Ground state of a quantum tree with eight Dirichlet ends

The wires are AB, AC, BE, CD, DG, EF, FH, FI, HJ, HK, IL, KM, AO, BO, CO, DO, EO, HO, IO, KO of length 1. On each, the Hamiltonian is −d²/dx². At an end marked O, ψ = 0. At the vertices A to M, ψ is continuous and its outgoing slopes add up to zero. Bound the lowest level λ₁.

Bounds are rounded outwards (lower ones down, upper ones up), and the tabulated energies are rounded up. Gaps come from the printed bounds.

The total length is 20, and cutting DG, HJ, IL or KM would isolate a part from O, so rearrangement onto an interval with one free end gives λ₁ ≥ π²/1600 ≥ 0.00616.

The torsion function w solves −w″ = 1. Its vertex values, named after the vertices, obey Σ(own − neighbour's)/ℓ = Σℓ/2, summed over a vertex's wires, of lengths ℓ:

6A − 2B − 2C = 3
−2A + 6B − 2E = 3
−2A + 6C − 2D = 3
−2C + 6D − 2G = 3
−2B + 6E − 2F = 3
−2E + 6F − 2H − 2I = 3
−2D + 2G = 1
−F + 4H − J − K = 2
−2F + 6I − 2L = 3
−2H + 2J = 1
−2H + 6K − 2M = 3
−2I + 2L = 1
−2K + 2M = 1

So (A, B, C, D, E, F, G, H, I, J, K, L, M) = (450, 475, 458, 507, 558, 782, 646, 702, 669, 841, 629, 808, 768)/278.

wire | ℓ | w, with x from the first end | maximum | ∫w | ∫w²
AB | 1 | 225/139 + 82x/139 − x²/2 | 1.793 at x = 82/139 | 1.747 | 3.0541
AC | 1 | 225/139 + 147x/278 − x²/2 | 1.759 at x = 147/278 | 1.716 | 2.9476
BE | 1 | 475/278 + 111x/139 − x²/2 | 2.027 at x = 111/139 | 1.941 | 3.7773
CD | 1 | 229/139 + 94x/139 − x²/2 | 1.876 at x = 94/139 | 1.819 | 3.3125
DG | 1 | 507/278 + x − x²/2 | 2.324 at G | 2.157 | 4.6752
EF | 1 | 279/139 + 363x/278 − x²/2 | 2.813 at F | 2.493 | 6.2726
FH | 1 | 391/139 + 59x/278 − x²/2 | 2.835 at x = 59/278 | 2.752 | 7.5840
FI | 1 | 391/139 + 13x/139 − x²/2 | 2.817 at x = 13/139 | 2.693 | 7.2677
HJ | 1 | 351/139 + x − x²/2 | 3.025 at J | 2.859 | 8.1933
HK | 1 | 351/139 + 33x/139 − x²/2 | 2.553 at x = 33/139 | 2.477 | 6.1437
IL | 1 | 669/278 + x − x²/2 | 2.906 at L | 2.740 | 7.5288
KM | 1 | 629/278 + x − x²/2 | 2.763 at M | 2.596 | 6.7610
AO | 1 | 225/139 − 311x/278 − x²/2 | 1.619 at A | 0.893 | 1.0166
BO | 1 | 475/278 − 168x/139 − x²/2 | 1.709 at B | 0.938 | 1.1239
CO | 1 | 229/139 − 319x/278 − x²/2 | 1.647 at C | 0.907 | 1.0504
DO | 1 | 507/278 − 184x/139 − x²/2 | 1.824 at D | 0.995 | 1.2690
EO | 1 | 279/139 − 419x/278 − x²/2 | 2.007 at E | 1.087 | 1.5185
HO | 1 | 351/139 − 563x/278 − x²/2 | 2.525 at H | 1.346 | 2.3443
IO | 1 | 669/278 − 265x/139 − x²/2 | 2.406 at I | 1.287 | 2.1392
KO | 1 | 629/278 − 245x/139 − x²/2 | 2.263 at K | 1.215 | 1.9033

For a positive function, the least value of −w″/w is a lower bound (Barta), so λ₁ ≥ 1/max w ≥ 0.3305. As a trial state, w gives λ₁ ≤ ∫w/∫w² ≈ 36.658/79.883, at most 0.4589.

Grounding one more vertex (ψ = 0 there) gives a lowest level of at most λ₂. The new torsion function peaks at 137/46 for A, 2.896 for B, 3.007 for C, 3.017 for D, 37/14 for E, 2.292 for F, 3.021 for G, 67/29 for H, 2.591 for I, 2.671 for J, 2.695 for K, 2.820 for L and 2.807 for M. With F grounded it has A = 130/89, B = 231/178, C = 141/89, D = 319/178, E = 83/89, G = 204/89, H = 7/5, I = 1, J = 19/10, K = 17/10, L = 3/2, M = 11/5 and peaks at G, so Barta gives λ₂ ≥ 0.436.

The energy of w is 36.658/79.883 ≈ 0.4589, and its variance is 20/79.883 − 0.4589² ≈ 0.03978. Temple's inequality needs λ₂ above that energy, so 0.436 is of no use with w. Each further step solves −v″ = w and replaces w by v. The table gives its energy and variance, and Temple's bound both with λ₂ ≥ 0.436 and with λ₂ ≥ 0.623, which an exact count of levels proves.

step | upper | variance | lower, with 0.436 | with 0.623 | smaller gap/upper | time so far
1 | 0.4589 | 0.03978 | no bound | 0.2164 | 53% | <1 ms
2 | 0.4376 | 0.00326 | no bound | 0.4200 | 4.0% | 3 ms
3 | 0.429597 | 0.001371 | 0.2154 | 0.4225 | 1.7% | 8 ms
4 | 0.425984 | 0.0006217 | 0.3639 | 0.4228 | 0.75% | 10 ms

With the bound on λ₂ at 1.46 times the last energy, this converges slowly. On a wire of length ℓ, a solution of energy k² is fixed by its end values, which allows an exact count. The number of levels below k² is Σ⌊kℓ/π⌋ plus the number of negative Gaussian pivots of the vertex matrix with diagonal Σ cot kℓ and off-diagonals −1/sin kℓ.

Here every kℓ is below π, so only the pivots count.

k | pivots, A to M | count
0.6503 | 3.94, 3.25, 3.10, 3.07, 3.05, 3.05, 0.420, 4.36, 2.86, 0.649, 2.60, 0.242, 3.0×10⁻⁵ | 0
0.6504 | 3.94, 3.25, 3.10, 3.06, 3.05, 3.05, 0.420, 4.36, 2.86, 0.649, 2.59, 0.242, −0.0014 | 1

The count alone gives 0.42289 ≤ λ₁ ≤ 0.42303.